Cluster expansion of a lattice gas on the triangular lattice: how to share the energy among clusters

The infinite triangular lattice consists of the integer points (x, y), with metric R² = x² + xy + y². Each site has an occupation n = 0 or 1, and H = Σ V nᵢnⱼ + Σ W nᵢnⱼnₖ + Σ Y nᵢnⱼnₖnₗ − Σ μ nᵢ, counting each pair once, with couplings labelled by symmetry class. W₁ acts on every image of the equilateral triangle (0,0), (1,0), (0,1) (2 per site). W₂ acts on every image of the triangle (0,0), (1,0), (1,1) (6 per site). W₃ acts on every image of the straight row (0,0), (1,0), (2,0) (3 per site). Y acts on every image of the rhombus (0,0), (1,0), (0,1), (1,1) (3 per site).

class | R² | example | pairs per site
1 | 1 | (0,0) to (1,0) | 3
3 | 4 | (0,0) to (2,0) | 3

Bound the ground-state energy per site, E₀, for (V₁, V₃, W₁, W₂, W₃, Y, μ) = (3, 3, −1, 1, 1, −2, 19), (12, 12, −3, −3, −2, 5, 51) and (3, 1, 1, 1, 1, 1, 52).

Lower bounds given as decimals are rounded down. Gaps come from the printed bounds.

With spatial averages θ = ⟨n⟩, P = ⟨nᵢnⱼ⟩, T = ⟨nᵢnⱼnₖ⟩ and U = ⟨nᵢnⱼnₖnₗ⟩, the energy per site is E = 3V₁P₁ + 3V₃P₃ + 2W₁T₁ + 6W₂T₂ + 3W₃T₃ + 3YU − μθ. If a cluster's energy ε averages to E over its symmetry images, then E₀ ≥ min ε. Equal shares divide each coefficient by the number of such terms in the cluster. Optimized shares, from a linear program, move weight between terms that are congruent under the lattice's symmetries. Consistent marginals also allow differences of congruent products that are not in H, which average to zero too. Every bound is checked exactly on all states. The clusters need not be nested, and a site's letter also stands for its value.

sites | cluster | terms in θ, P₁, P₃, T₁, T₂, T₃, U | states up to symmetry
7 | a (1,0), b (2,0), c (0,1), d (1,1), e (2,1), f (0,2), g (1,2) | 7, 12, 3, 6, 12, 3, 6 | 26
8 | a (1,−1), b (0,0), c (1,0), d (2,0), e (−1,1), f (0,1), g (1,1), k (0,2) | 8, 13, 6, 6, 12, 6, 5 | 84
10 | a (1,−1), b (2,−1), c (0,0), d (1,0), e (2,0), f (0,1), g (1,1), k (2,1), l (0,2), m (1,2) | 10, 19, 8, 10, 22, 8, 11 | 312
13 | a (2,−1), b (0,0), c (1,0), d (2,0), e (3,0), f (0,1), g (1,1), k (2,1), l (−1,2), m (0,2), o (1,2), p (2,2), r (0,3) | 13, 24, 15, 12, 30, 15, 12 | 828

The 7-site cluster can be checked by hand. The table below lists its states up to symmetry, with their sums of the terms in θ, P₁, P₃, T₁, T₂, T₃, U, and their energies.
For (3, 3, −1, 1, 1, −2, 19), equal shares for (θ, P₁, P₃, T₁, T₂, T₃, U) are (−19/7, 3/4, 3, −1/3, 1/2, 1, −1), which gives ε₁ ≥ −57/7. Adding (19/56)(a + b + c + e + f + g) − (57/28)d − (5/3)(ab + ac + be + cf + eg + fg) + (5/3)(ad + bd + cd + de + df + dg) + (4/3)(abc + abe + acf + beg + cfg + efg) − (4/3)(ade + adf + bcd + bdg + cdg + def), which averages to 0, gives ε₁′ ≥ −57/8.
For (12, 12, −3, −3, −2, 5, 51), equal shares are (−51/7, 3, 12, −1, −3/2, −2, 5/2), which gives ε₂ ≥ −345/14. Adding (123/112)(a + b + c + e + f + g) − (369/56)d − (11/8)(ab + ac + be + cf + eg + fg) + (11/8)(ad + bd + cd + de + df + dg) − (7/4)(abc + abe + acf + beg + cfg + efg) + (7/4)(ade + adf + bcd + bdg + cdg + def), which averages to 0, gives ε₂′ ≥ −297/16.
For (3, 1, 1, 1, 1, 1, 52), equal shares are (−52/7, 3/4, 1, 1/3, 1/2, 1, 1/2), which gives ε₃ ≥ −477/14. Better shares, whose longer fractions are not listed, reach −233/8.

abcdefg | sums of its terms | 84ε₁ | 24ε₁′ | 14ε₂ | 16ε₂′ | 84ε₃
0000000 | 0, 0, 0, 0, 0, 0, 0 | 0 | 0 | 0 | 0 | 0
0000001 | 1, 0, 0, 0, 0, 0, 0 | −228 | −57 | −102 | −99 | −624
0000011 | 2, 1, 0, 0, 0, 0, 0 | −393 | −136 | −162 | −172 | −1185
0000110 | 2, 0, 0, 0, 0, 0, 0 | −456 | −114 | −204 | −198 | −1248
0000111 | 3, 2, 0, 0, 1, 0, 0 | −516 | −171 | −243 | −297 | −1704
0001000 | 1, 0, 0, 0, 0, 0, 0 | −228 | −114 | −102 | −222 | −624
0001001 | 2, 1, 0, 0, 0, 0, 0 | −393 | −113 | −162 | −251 | −1185
0001011 | 3, 3, 0, 1, 0, 0, 0 | −523 | −142 | −194 | −270 | −1655
0001110 | 3, 2, 0, 0, 1, 0, 0 | −516 | −132 | −243 | −276 | −1704
0001111 | 4, 5, 0, 2, 2, 0, 1 | −653 | −171 | −233 | −297 | −1999
0010100 | 2, 0, 1, 0, 0, 0, 0 | −204 | −42 | −36 | −6 | −1164
0010101 | 3, 1, 1, 0, 0, 0, 0 | −369 | −121 | −96 | −79 | −1725
0010111 | 4, 3, 1, 0, 2, 0, 0 | −387 | −134 | −156 | −230 | −2139
0011100 | 3, 2, 1, 0, 0, 1, 0 | −222 | −16 | −82 | −120 | −1578
0011101 | 4, 4, 1, 1, 1, 1, 0 | −310 | −65 | −135 | −135 | −2006
0011111 | 5, 7, 1, 3, 4, 1, 2 | −447 | −104 | −132 | −164 | −2175
0110001 | 3, 0, 0, 0, 0, 0, 0 | −684 | −171 | −306 | −297 | −1872
0110011 | 4, 2, 1, 0, 1, 0, 0 | −492 | −156 | −177 | −204 | −2244
0110110 | 4, 2, 2, 0, 0, 0, 0 | −282 | −128 | 12 | 40 | −2202
0110111 | 5, 4, 2, 0, 3, 0, 0 | −258 | −97 | −69 | −163 | −2574
0111001 | 4, 3, 0, 0, 3, 0, 0 | −597 | −171 | −345 | −297 | −2181
0111011 | 5, 6, 1, 2, 4, 1, 1 | −398 | −114 | −195 | −158 | −2308
0111110 | 5, 6, 2, 2, 2, 2, 0 | −62 | −18 | −48 | 10 | −2266
0111111 | 6, 9, 2, 4, 7, 2, 3 | −199 | −57 | −52 | −27 | −2309
1110111 | 6, 6, 3, 0, 6, 0, 0 | 18 | 6 | 18 | −174 | −2862
1111111 | 7, 12, 3, 6, 12, 3, 6 | 0 | 0 | 84 | 96 | −2184

For (3, 3, −1, 1, 1, −2, 19), take particles only where 2x − y ≡ 0, 1, 3, 4 mod 8 (8-site cell). Its moments (θ, P₁, P₃, T₁, T₂, T₃, U) are (1/2, 5/24, 1/6, 1/8, 1/24, 0, 1/24), so E₀ ≤ −51/8. The table gives a lowest state of each cluster under equal shares, and its lower bounds. Gaps, in brackets, are relative to the ordering energy (a uniformly random configuration’s energy minus this one’s), −9/2 + 51/8 = 15/8. Consistent marginals gain nothing over optimized shares on these clusters.

sites | lowest state | equal | optimized
7 | 0110001 | −57/7 (94%) | −57/8 (40%)
8 | 00111001 | −95/13 (50%) | −51/8
10 | 1000110001 | −38/5 (65%) | −51/8
13 | 1100101010011 | −133/13 (206%) | −51/8

So E₀ = −51/8. On 7 sites equal shares pick 0110001, which, averaged over the cluster's symmetries, gives ⟨d⟩ = 0 but ⟨a⟩ = 1/2, although these are congruent.

For (12, 12, −3, −3, −2, 5, 51), take particles only where x − y ≡ 0 mod 3 (3-site √3×√3 cell). Its moments are (1/3, 0, 0, 0, 0, 0, 0), so E₀ ≤ −17. Gaps, in brackets, are relative to the ordering energy, −165/16 + 17 = 107/16. Consistent marginals gain nothing over optimized shares on these clusters.

sites | lowest state | equal | optimized
7 | 0111001 | −345/14 (114%) | −297/16 (23%)
8 | 00101101 | −282/13 (70%) | −17
10 | 1000110001 | −102/5 (51%) | −17
13 | 1100101010011 | −357/13 (156%) | −17

So E₀ = −17. On 7 sites equal shares pick 0111001, which gives ⟨ade⟩ = 1/2 but ⟨abc⟩ = 0.

For (3, 1, 1, 1, 1, 1, 52), take vacancies only where x − y ≡ 0 mod 4 (4-site cell). Its moments are (3/4, 1/2, 7/12, 1/4, 1/3, 1/3, 1/12), so E₀ ≤ −29. Gaps, in brackets, are relative to the ordering energy, −343/16 + 29 = 121/16. Consistent marginals gain nothing over optimized shares on these clusters.

sites | lowest state | equal | optimized
7 | 1110111 | −477/14 (67%) | −233/8 (1.7%)
8 | 11011111 | −2519/78 (44%) | −29
10 | 1110110111 | −33.175 (55%) | −29
13 | 1101111010111 | −1321/40 (53%) | −29

So E₀ = −29. On 7 sites equal shares pick 1110111, which gives ⟨ad⟩ = 0 but ⟨ab⟩ = 1.

The linear programs for the two largest clusters took 0.2 s on 10 sites and 0.4 s on 13 sites.